Charge transfer with four strictly correlated electrons on 8 sites of a simple cubic lattice

A finite lattice model has four electrons, at most one per site. The sites are A (0,0,0), B (1,0,0), C (1,1,0), D (5,1,0), E (4,0,1), F (5,0,1), G (5,1,1), H (6,1,1). The Coulomb pair energy 60/r is rounded to w = 60, 42, 35, 27, 19, 18, 15, 15, 14, 12, 12, 10 at squared distances r² = 1, 2, 3, 5, 10, 11, 16, 17, 18, 26, 27, 38. For 0 ≤ x ≤ 1 the mean occupations are ρ = A x, B 0.4, C 0.4, D 0.6, E 1 − x, F 0.6, G 0.6, H 0.4. A plan is a mixture of configurations (lists of occupied sites) with these means, and V(x) is the least mean repulsion of any plan.

The pair energies are
   B  C  D  E  F  G  H
A 60 42 12 15 12 12 10
B    60 15 19 15 14 12
C       15 18 14 15 12
D          35 42 60 42
E             60 42 27
F                60 42
G                   60

Lower bounds. For a potential u on the sites, let c be the least of repulsion minus summed u over the 70 configurations. Averaging over a plan gives V(x) ≥ c + Σ u_i ρ_i(x), a line of slope u_A − u_E. Each u below is optimal at the stated x, and a configuration that attains c is in brackets.
1. At x = 0, u = (0, 9, 8, 83, 89, 108, 108, 72) has c = 176 − 280 = −104 (ADEF) and Σuρ = 304 − 89x, so V ≥ 200 − 89x.
2. At x = 1, u = (10, 18, 0, 28, 9, 28, 46, 23) has c = 173 − 102 = 71 (ABDG) and Σuρ = 86.6 + x, so V ≥ 157.6 + x.
3. Lines 1 and 2 cross at x ≈ 0.47, where u = (0, 9, 8, 47, 53, 71, 71, 36) has c = 155 − 150 = 5 (ACFG) and Σuρ = 187.6 − 53x, so V ≥ 192.6 − 53x.
4. Lines 1 and 3 cross at x ≈ 0.21, where u = (0, 9, 8, 48, 54, 73, 73, 37) has c = 155 − 154 = 1 (ACFG) and Σuρ = 192 − 54x, so V ≥ 193 − 54x.
5. Lines 2 and 3 cross at x ≈ 0.65, where u = (8, 17, 0, 39, 20, 38, 57, 22) has c = 173 − 121 = 52 (ABDG) and Σuρ = 116 − 12x, so V ≥ 168 − 12x.

Upper bounds. At both ends, and wherever the highest line changes, a plan attains it:
x = 0: 0.4 BDEG + 0.2 CEFG + 0.2 CEFH + 0.2 DEFH costs 0.4·185 + 0.2·209 + 0.2·173 + 0.2·248 = 200.
Lines 1 and 4, x = 7/35 = 0.2: 0.2 ADEG + 0.2 BDEG + 0.2 BDFH + 0.2 CEFG + 0.2 CEFH costs 0.2·176 + 0.2·185 + 0.2·168 + 0.2·209 + 0.2·173 = 182.2.
Lines 4 and 3, x = 0.4: 0.2 ACFG + 0.2 ADEG + 0.2 BDEG + 0.2 BDFH + 0.2 CEFH costs 0.2·155 + 0.2·176 + 0.2·185 + 0.2·168 + 0.2·173 = 171.4.
Lines 3 and 5, x = 24.6/41 = 0.6: 0.4 ACFG + 0.2 ADEH + 0.2 BDEG + 0.2 BDFH costs 0.4·155 + 0.2·141 + 0.2·185 + 0.2·168 = 160.8.
Lines 5 and 2, x = 10.4/13 = 0.8: 0.4 ACFG + 0.2 ABDG + 0.2 ADEH + 0.2 BDFH costs 0.4·155 + 0.2·173 + 0.2·141 + 0.2·168 = 158.4.
x = 1: 0.4 ABDG + 0.2 ACFG + 0.2 ACFH + 0.2 ADFH costs 0.4·173 + 0.2·155 + 0.2·132 + 0.2·160 = 158.6.
Mixing neighbouring plans attains it in between, so V is exact throughout. Its greatest sag below its end-to-end chord is 14.36, and relative to that the largest gap was 67% with 2 lines and 14% with 3 or 4.

At a kink two potentials are optimal, so their difference stops a combination of counts n from fluctuating:
x | slope | in every optimal plan
0.2 | −89 → −54 | n(ABC) = 1
0.4 | −54 → −53 | n(ABC) − n(FG) = 0
0.6 | −53 → −12 | 41n(AB) + 25n(CD) + 19n(GH) = 85, and also n(AB) = 1
0.8 | −12 → 1 | 13n(A) + 12n(BH) + 11n(C) + n(F) = 25, and also n(BCE) = 1
For any bias b between −53 and −12, V(x) − bx is least at x = 0.6.